Building the Kantorovich potential of four electrons on 10 sites of a triangular lattice

A finite lattice model has four electrons, at most one per site. Along two unit vectors at 60°, the sites are A (3,0), B (1,1), C (2,1), D (3,1), E (1,2), F (2,2), G (3,2), H (0,3), J (1,3), K (2,3):

     A
  B C D
   E F G
  H J K

The Coulomb pair energy 60/r is rounded to w = 60, 35, 30, 23, 20 at squared distances r² = 1, 3, 4, 7, 9. The mean occupations are ρ = A 0.35, B 0.5, C 0.65, D 0.3, E 0.2, F 0.3, G 0.3, H 0.4, J 0.55, K 0.45. A plan is a mixture of configurations (lists of occupied sites) with these means, and V is the least mean repulsion of any plan. No quantum state with these occupations has less.

The pair energies are
   B  C  D  E  F  G  H  J  K
A 35 60 60 30 35 30 20 23 23
B    60 30 60 35 23 35 30 23
C       60 60 60 35 30 35 30
D          35 60 60 23 30 35
E             60 30 60 60 35
F                60 35 60 60
G                   23 35 60
H                      60 30
J                         60

Given any potential u on the sites, call a configuration's repulsion minus its sum of u its net energy. If c is the lowest of the 210 net energies, averaging gives V ≥ c + Σ u_i ρ_i. Start from the Hartree potential Σ_{j≠i} w_ij ρ_j, rounded: u = A 131, B 131, C 154, D 159, E 190, F 191, G 142, H 127, J 146, K 138. The lowest is AEFG, with c = 245 − 131 − 190 − 191 − 142 = −409, so V ≥ −409 + 590.25 = 181.25.

If every lowest configuration has at most k electrons in a set S, but ρ(S) > k, raising u on S by δ gains δ(ρ(S) − k), until a fuller configuration ties. Each step scans many sets for an S with a large gain. It lists the configurations that are lowest, then one that ties with them soonest and its present net energy. A site written twice counts double, and is raised by 2δ.
1. S = BCHJ has ρ = 2.1 but gets none from AEFG. AEGJ has 1 there, at 208 − 131 − 190 − 142 − 146 = −401, so δ = 8. Now u = (131, 139, 162, 159, 190, 191, 142, 135, 154, 138), c = −409, V ≥ 198.05.
2. S = BCGHJK has ρ = 2.85 but gets at most 2 from AEFG, AEGJ. BFGH has 3 there, at 211 − 139 − 191 − 142 − 135 = −396, so δ = 13. Now u = (131, 152, 175, 159, 190, 191, 155, 148, 167, 151), c = −435, V ≥ 209.1.
3. S = ACDFJK has ρ = 2.6 but gets at most 2 from AEGJ, BFGH. CDHK has 3 there, at 208 − 175 − 159 − 148 − 151 = −425, so δ = 10. Now u = (141, 152, 185, 169, 190, 201, 155, 148, 177, 161), c = −455, V ≥ 215.1.
4. S = ABCEHJK has ρ = 3.1 but gets 3 from AEGJ, CDHK. ACHK has 4 there, at 193 − 141 − 185 − 148 − 161 = −442, so δ = 13. Now u = (154, 165, 198, 169, 203, 201, 155, 161, 190, 174), c = −494, V ≥ 216.4.
5. S = BCFG has ρ = 1.75 but gets at most 1 from ACHK, AEGJ, AEHK, CDHK. ABFJ has 2 there, at 218 − 154 − 165 − 201 − 190 = −492, so δ = 2. Now u = (154, 167, 200, 169, 203, 203, 157, 161, 190, 174), c = −496, V ≥ 217.9.
6. S = CEF has ρ = 1.15 but gets 1 from ABFJ, ACHK, AEGJ, BCGJ, CDHK. CEGJ has 2 there, at 255 − 200 − 203 − 157 − 190 = −495, so δ = 1. Now u = (154, 167, 201, 169, 204, 204, 157, 161, 190, 174), c = −497, V ≥ 218.05.
7. S = BEFGHK has ρ = 2.15 but gets 2 from ABFJ, ACHK, AEGJ, BCGJ, CDHK, CEGJ. BDEK has 3 there, at 218 − 167 − 169 − 204 − 174 = −496, so δ = 1. Now u = (154, 168, 201, 169, 205, 205, 158, 162, 190, 175), c = −499, V ≥ 218.2.
8. S = FGK has ρ = 1.05 but gets 1 from ABFJ, ACHK, AEGJ, BCGJ, BDEK, CDHK, CEGJ. CFHK has 2 there, at 245 − 201 − 205 − 162 − 175 = −498, so δ = 1. Now u = (154, 168, 201, 169, 205, 206, 159, 162, 190, 176), c = −500, V ≥ 218.25.
9. S = BEHHJ has ρ = 2.05 but gets 2 from ABFJ, ACHK, AEGJ, BCGJ, BDEK, CDHK, CEGJ, CFHK. AEHK has 3 there, at 198 − 154 − 205 − 162 − 176 = −499, so δ = 1. Now u = (154, 169, 201, 169, 206, 206, 159, 164, 191, 176), c = −502, V ≥ 218.3.

The lowest configurations can now be mixed into ρ, and such a plan attains the bound:
probability | configuration | repulsion | sum of u
0.25 | ABFJ | 35 + 35 + 23 + 35 + 30 + 60 = 218 | 720
0.25 | CDHK | 60 + 30 + 30 + 23 + 35 + 30 = 208 | 710
0.2 | BCGJ | 60 + 23 + 30 + 35 + 35 + 35 = 218 | 720
0.1 | CEGJ | 60 + 35 + 35 + 30 + 60 + 35 = 255 | 757
0.05 | ACHK | 60 + 20 + 23 + 30 + 30 + 30 = 193 | 695
0.05 | AEHK | 30 + 20 + 23 + 60 + 35 + 30 = 198 | 700
0.05 | BDEK | 30 + 60 + 23 + 35 + 35 + 35 = 218 | 720
0.05 | CFHK | 60 + 30 + 30 + 35 + 60 + 30 = 245 | 747
Hence V = 0.25·218 + 0.25·208 + 0.2·218 + 0.1·255 + 0.05·193 + 0.05·198 + 0.05·218 + 0.05·245 = 218.3, which is 76.76 below the mean field, Σ_{i<j} w_ij ρ_i ρ_j ≈ 295.06. Relative to that 76.76, the gap was 48% initially, 12% after step 2, 0.52% after step 5, 0.13% after step 7 and 0.065% after step 8.

A state with this density exceeds V by its mean net energy above c. The next configurations are ABEK (3 above), ACEK (3 above), AEFK (3 above), BCJK (3 above), ABFH (4 above) and ABGJ (5 above), which ties with seven others. So any state with this density, quantum or classical, whose repulsion is at most 218.6 has at least 90% of its probability on the twelve lowest ones.